Zero-point energy of HPS with the exact kinetic energy

In HPS, let ρ₁ and ρ₂ be the vectors from the central P to H and S, in units of 1.442 and 1.933 Å, and θ the angle between them. Put uᵢ = 1/|ρᵢ|, zᵢ = 1 − uᵢ and d = cos θ + 0.211. With the commonest isotopes and the centre of mass removed, in cm⁻¹,

H = −8.044∇₁² − 0.1411∇₂² − (0.5116∇₁ + 0.3817∇₂)² + V₁ + V₂ + (8.044u₁² + 0.1411u₂²)(3140d² − 750d³) + W,
V₁ = 147000z₁² − 49000z₁³ + 30000z₁⁶,
V₂ = 430000z₂² − 631000z₂³ + 40000000z₂⁶,
W = 23000z₁z₂ + 10000z₁u₁d − 32000z₂u₁d.

The potential was fitted to B3LYP/def2-TZVPP gradients near equilibrium, except for the sixth powers, which were added to keep each Vᵢ above most of its quadratic term. The rounded numbers define H. Bound the lowest of its levels E₀ ≤ E₁ ≤ … with zero angular momentum. All claims are about this model, not about experiment.

Bounds, including any figure marked "at least", are rounded outwards (lower ones down, upper ones up), and the coefficients of inequalities in the safe direction. Gaps and percentages come from the printed bounds.

Three steps lead to a solvable operator below H. The term with the sum of gradients is the central P atom's kinetic energy, which is nonnegative and is dropped. By Sturm's theorem V₁ ≥ 119000z₁² and V₂ ≥ 355000z₂². And completing squares, 23000z₁z₂ ≥ −3180z₁² − 41600z₂², 10000z₁u₁d ≥ −7770z₁² − 400·8.044u₁²d² and −32000z₂u₁d ≥ −79600z₂² − 400·8.044u₁²d²; the bend on the other bond is lowered by the same 800d², to match.

At zero angular momentum ψ depends only on the lengths ρᵢ and on c = cos θ, and on ρ₁ρ₂ψ each −∇ᵢ² acts as −∂²/∂ρᵢ² + uᵢ²L², with L² = −∂_c(1 − c²)∂_c. What is left therefore separates, since both bonds see the same angular operator L² + 2340d² − 750d³. Its lowest levels λ are at least 46.44 and 139.68, as found in Legendre polynomials with the potential among high degrees replaced by its minimum.

Each bond is then a Kratzer problem k(−∂²/∂ρ² + λu²) + Dz², with levels D(1 − g/n²) for g = D/k and n = v + ½ + √(g + λ + ¼), v = 0, 1, …. For P–H, k = 8.044 and D = 119000 − 3180 − 7770 = 108050, so g ≈ 13432.4 and the lowest has n − √g ≈ 0.701252 and an energy of at least 1295.76. For P–S, k = 0.1411 and D = 355000 − 41600 − 79600 = 233800, so g ≈ 1656980 and the lowest has n − √g ≈ 0.518136 and an energy of at least 188.1. Adding the two bonds' energies at the same λ, for quanta (v₁, v₂, angular), gives E₀ ≥ 1483.86 from (0, 0, 0), E₁ ≥ 1846.26 from (0, 1, 0), E₂ ≥ 2207.81 from (0, 2, 0) and E₃ ≥ 2227.26 from (0, 0, 1) (100 ms).

That bound on E₀ is 404 under the best upper bound below, or 21% of E₀. In the best trial state below (uncertified), the central atom's kinetic energy accounts for 112 of it, the lowered stretching curves for 133 and the cross terms for 140; the other 19 is gained by relaxing the state.

Temple's inequality needs a bound on E₁ above E₀ ≈ 1887.5, and 1846.26 is below it. Call the separable operator H₀. The levels of H₀ + t(H − H₀) rise with t, so a lower bound at one t holds at all larger t, and for H. If at some t a level's Ritz value is under the known bound on the next, Lehmann's method bounds that level and all lower ones from below. Starting from the separable state (0, 2, 0), with 520 functions (29 s):

t | known | Ritz value of the level beneath, at this t | new bounds
0.44 | E₂ ≥ 2207.81 | 2174.5 | E₁ ≥ 2174.4

Now take ρ₁^133.7 exp(−133ρ₁) ρ₂^1225.1 exp(−1224ρ₂) (1 − cos θ)^32(1 + cos θ)^21 times a polynomial in ρ₁, ρ₂ and cos θ. All integrals are rational multiples of its norm (4.1 s). The Ritz energy ε is an upper bound, and with E₁ ≥ 2174.4 and the variance σ², Temple's lower bound is ε − σ²/(2174.4 − ε), provided that the denominator is positive.

degree | functions | ε | σ² | Temple's bound | gap/E₀
0 | 1 | 1898 | 17660 | 1834 | 3.4%
2 | 10 | 1888.0 | 1823 | 1881.6 | 0.34%
4 | 35 | 1887.49 | 88.66 | 1887.18 | 0.016%
6 | 84 | 1887.471 | 7.123 | 1887.445 | 0.0014%
8 | 165 | 1887.4692 | 0.8013 | 1887.4663 | 0.00015%
10 | 286 | 1887.46909 | 0.1106 | 1887.46869 | 2.1×10⁻⁵%

So 1887.46869 ≤ E₀ ≤ 1887.46909 for HPS. The harmonic frequencies of this H are 2213.2, 911.3 and 692.9, and half their sum, 1908.7, is too high by at least 21. The best state has ⟨z₁⟩ = 0.0122, ⟨z₂⟩ = 0.00144 and ⟨d⟩ = 0.00036, uncertified.

Gaps and ratios use the printed bounds unless stated. Intermediate decimals and uncertified values are each rounded from full precision, but the half sum and the gain from relaxing use the printed ones. The final lower bound is the row of degree 10.